The saturation field of the spin-1 Heisenberg comb with biquadratic exchange

Each cell n ∈ ℤ has spins aₙ and bₙ of length 1 (ħ = 1), and

H = H₀ − h Sᶻ_total, with H₀ = Σₙ [aₙ·aₙ₊₁ + 2 aₙ·bₙ − (aₙ·aₙ₊₁)² − 2 (aₙ·bₙ)²].

Bracket h_sat, the least h at which the polarized state is a ground state.

Bounds and percentage ranges are rounded outwards (lower ends down, upper ends up), but values after ≈ are rounded to the nearest. Excesses come from the printed numbers.

The polarized state has ⟨H₀⟩ = 1 + 2 × 1 − 1 − 2 × 1 = 0 per cell. A magnon (one spin lowered by a step) of momentum k costs an eigenvalue of h + T, where the Hermitian matrix T has

T_aa = −4 + 2 cos k, T_bb = −2, T_ab = 2.

With u = cos k, det(h + T) = h² + 2uh − 6h − 4u + 4. This is h(h − 4) at k = 0 and h² − 8h + 8 at k = π. Over all k, the largest root in h occurs at k = π. Below it a magnon lowers the energy, so h_sat ≥ h₁ = 4 + 2√2 ≈ 6.82843.

N magnons that change H₀ by E prove h_sat ≥ −E/N. A site named twice is lowered twice. On Bloch sums of the magnon pairs a₁a₁, a₁b₁, a₁a₂ and b₁b₁ with momentum 0, H₀ changes by [[−14, 4, 4, −2], [4, −6, 0, 4], [4, 0, −8, 0], [−2, 4, 0, −6]], with lowest level at most −17.9827, so h_sat ≥ 8.9913, above h₁. Each row below limits the span from the first magnon to the last, in sites ordered a₁, b₁, a₂, …, which cramps the larger N.

N | greatest span | states | momentum | mean span | h_sat ≥ | above h₁?
2 | 48 | 98 | 0 | 0.5 | 9.1200 | yes
3 | 24 | 648 | π | 10.3 | 8.3360 | yes
4 | 12 | 860 | 0 | 7.5 | 8.9575 | yes
5 | 8 | 756 | π | 6.3 | 7.9292 | yes
6 | 6 | 432 | 0 | 4.9 | 7.2854 | yes

The two magnons favour a₁a₁ (65%), a₁a₂ (14%) and a₁b₁ (13%), with the rest spread over other configurations.

From above, H is the sum of the translates of

K = a₁·a₂ + 2 a₁·b₁ − (a₁·a₂)² − 2 (a₁·b₁)² − h[(1/2) (aᶻ₁ + aᶻ₂) + bᶻ₁],

whose polarized state lies below all its states with 1, 2, 3 and 4 magnons beyond h ≈ 8.000, 11.778, 7.373 and 5.454 respectively (no larger number needs more than the highest of these), so h_sat ≤ 11.778. Longer runs of sites, and added terms that cancel between translates, give these upper bounds:

best cluster tried of each length | equal shares | best terms added | excess over 9.1200 | time
a₁b₁a₂ | 11.778 | 9.673 | 6.1% | 0.06 s
a₁…b₂ | 9.646 | 9.646 | 5.8% | 0.09 s
a₁…a₃ | 11.643 | 9.254 | 1.5% | 0.2 s
a₁…b₃ | 10.172 | 9.249 | 1.4% | 1 s

So 9.1200 ≤ h_sat ≤ 9.249, which exceeds h₁ by 33.5 to 35.5%. The lower bound comes from the row with N = 2 and greatest span 48, and the upper from the row a₁…b₃, by separate certificates that are not printed.

With coupling g on (aₙ·bₙ)², and 2, 3 and 4 magnons kept within spans of only 32, 16 and 10 sites, which can understate or hide their binding:

g | h₁ | reached at | from 2 to 4 magnons | best upper bound on a₁…b₃
−0.5 | 4 + 2√2 ≈ 6.8284 | k = π | 7.9330 (N = 2) | 8.1470
−1 | 4 + 2√2 ≈ 6.8284 | k = π | 8.2565 (N = 2) | 8.4448
−3 | 4 + 2√2 ≈ 6.8284 | k = π | 10.2210 (N = 2) | 10.3012
−4 | 4 + 2√2 ≈ 6.8284 | k = π | 11.4729 (N = 2) | 11.5233
−6 | 4 + 2√2 ≈ 6.8284 | k = π | 14.2013 (N = 2) | 14.2244